A one-dimensional mixture of three Bose gases and one Fermi gas with contact repulsion

Spinless particles fill an infinite line, with ħ = 1, total density 1 and pair potentials λc δ(x − x′). We bound the ground-state energy per particle, E, at λ = 0.05, 0.2, 1 and 5.

Species | Density | Mass | c with A | c with B | c with C | c with D
A (boson) | 0.4 | 1 | 4 | 1 | 4 | 3
B (boson) | 0.4 | 1 | 1 | 4 | 2 | 0
C (boson) | 0.1 | 0.5 | 4 | 2 | 4 | 2
D (fermion) | 0.1 | 1.25 | 3 | 0 | 2 | –

Bounds on E and e(γ) are rounded outwards (lower ones down, upper ones up). Gaps come from the printed numbers.

A Lieb–Liniger gas of density n, inverse mass μ and coupling g has the energy density μn³e(γ)/2, with γ = g/(μn). Here e rises from γ at weak coupling to π²/3, and is enclosed from its integral equation, at the unrounded γ. The lowest state of any symmetry is bosonic, so this is a lower bound for any set of species that share μ and g. Split H into such pieces, where the μ's of those that hold a species add to at most its 1/mass, and the g's of those that hold a pair to at most its λc. The pieces' energies add to a lower bound. Like fermions never meet, so their coupling counts as ∞.

λ | Piece | n | μ | g | γ | e(γ) ≥ | Energy
0.05 | ABC | 0.9 | 0.32 | 0.05 | 0.174 | 0.1448 | 0.01689
0.05 | ACD | 0.6 | 0.48 | 0.1 | 0.347 | 0.2681 | 0.01390
0.05 | AD | 0.5 | 0.195 | 0.05 | 0.513 | 0.3738 | 0.00456
0.05 | BC | 0.5 | 0.27 | 0.05 | 0.370 | 0.2835 | 0.00478
0.05 | B | 0.4 | 0.41 | 0.1 | 0.610 | 0.4314 | 0.00566
0.05 | D | 0.1 | 0.125 | ∞ | ∞ | 3.289 | 0.00021
So E ≥ 0.0460. Unused coupling: AC 0.05.
0.2 | ABC | 0.9 | 0.31 | 0.2 | 0.717 | 0.4920 | 0.05559
0.2 | ACD | 0.6 | 0.5 | 0.4 | 1.33 | 0.7923 | 0.04278
0.2 | AD | 0.5 | 0.19 | 0.2 | 2.11 | 1.086 | 0.01290
0.2 | BC | 0.5 | 0.29 | 0.2 | 1.38 | 0.8120 | 0.01472
0.2 | B | 0.4 | 0.4 | 0.4 | 2.50 | 1.211 | 0.01550
0.2 | D | 0.1 | 0.11 | ∞ | ∞ | 3.289 | 0.00018
So E ≥ 0.1416. Unused coupling: AC 0.2.
1 | ABC | 0.9 | 0.39 | 1 | 2.85 | 1.311 | 0.1864
1 | ACD | 0.6 | 0.49 | 2 | 6.80 | 2.019 | 0.1068
1 | AD | 0.5 | 0.118 | 1 | 16.9 | 2.639 | 0.0195
1 | BC | 0.5 | 0.33 | 1 | 6.06 | 1.926 | 0.0397
1 | B | 0.4 | 0.28 | 2 | 17.9 | 2.667 | 0.0239
1 | D | 0.1 | 0.192 | ∞ | ∞ | 3.289 | 0.0003
So E ≥ 0.376. Unused coupling: AC 1.
5 | ABC | 0.9 | 0.74 | 5 | 7.51 | 2.097 | 0.5656
5 | ACD | 0.6 | 0.255 | 8.3 | 54.2 | 3.060 | 0.0843
5 | BC | 0.5 | 0.255 | 5 | 39.2 | 2.979 | 0.0475
5 | CD | 0.2 | 0.545 | 1.61 | 14.8 | 2.562 | 0.0056
5 | A | 0.4 | 0.005 | 6.7 | 3350 | 3.285 | 0.0005
5 | B | 0.4 | 0.005 | 10 | 5000 | 3.287 | 0.0005
5 | C | 0.1 | 0.205 | 0.09 | 4.39 | 1.661 | 0.0002
So E ≥ 0.704. Unused coupling: AC 6.7, AD 6.7, CD 0.09.

From above, a group of species shares one Lieb–Liniger wavefunction, with μ averaged over its particles and g over its pairs. Groups that overlap are independent, and add the mean field λc n n′ for each two of their species. Separate domains divide the line; n is then the density inside one, and its energy is weighted by its share.

λ | Group | Domain (share) | n | μ | g | γ | e(γ) ≤ | Energy
0.05 | AC | 1 (1) | 0.5 | 1.2 | 0.2 | 0.333 | 0.2589 | 0.01942
0.05 | B | 1 (1) | 0.4 | 1 | 0.2 | 0.500 | 0.3660 | 0.01171
0.05 | D | 1 (1) | 0.1 | 0.8 | ∞ | ∞ | 3.290 | 0.00132
Mean field adds 0.01900, so E ≤ 0.0515.
0.2 | A | 1 (0.87) | 40/87 | 1 | 0.8 | 1.74 | 0.9564 | 0.04043
0.2 | B | 1 (0.87) | 40/87 | 1 | 0.8 | 1.74 | 0.9564 | 0.04043
0.2 | D | 1 (0.87) | 10/87 | 0.8 | ∞ | ∞ | 3.290 | 0.00174
0.2 | C | 2 (0.13) | 10/13 | 2 | 0.8 | 0.520 | 0.3783 | 0.02238
Mean field adds 0.06437, so E ≤ 0.1694.
1 | A | 1 (0.77) | 40/77 | 1 | 4 | 7.70 | 2.118 | 0.1143
1 | B | 1 (0.77) | 40/77 | 1 | 4 | 7.70 | 2.118 | 0.1143
1 | C | 2 (0.23) | 10/23 | 2 | 4 | 4.60 | 1.700 | 0.0321
1 | D | 2 (0.23) | 10/23 | 0.8 | ∞ | ∞ | 3.290 | 0.0249
Mean field adds 0.2947, so E ≤ 0.581.
5 | A | 1 (0.43) | 40/43 | 1 | 20 | 21.5 | 2.7582 | 0.4774
5 | B | 2 (0.44) | 10/11 | 1 | 20 | 22.0 | 2.7686 | 0.4576
5 | D | 2 (0.44) | 5/22 | 0.8 | ∞ | ∞ | 3.2899 | 0.0068
5 | C | 3 (0.13) | 10/13 | 2 | 20 | 13.0 | 2.4859 | 0.1471
So E ≤ 1.089.

Method | λ = 0.05 | λ = 0.2 | λ = 1 | λ = 5
E ≥, pieces of one species (0.03 s per λ) | 0.0253 | 0.0701 | 0.151 | 0.199
E ≥, pieces of up to two species (0.09 s) | 0.0404 | 0.1218 | 0.309 | 0.525
E ≥, pieces of up to three species (0.1 s) | 0.0460 | 0.1416 | 0.376 | 0.704
E ≥, pieces of up to four species (0.1 s) | 0.0460 | 0.1416 | 0.376 | 0.704
E ≤, all independent | 0.0524 | 0.1782 | 0.692 | 2.900
E ≤, one group | 1.7766 | 1.7766 | 1.777 | 1.777
E ≤, all apart | 0.1118 | 0.3145 | 0.854 | 1.442
E ≤, best grouping | 0.0515 | 0.1694 | 0.581 | 1.089
best gap/upper bound | 11% | 16% | 35% | 35%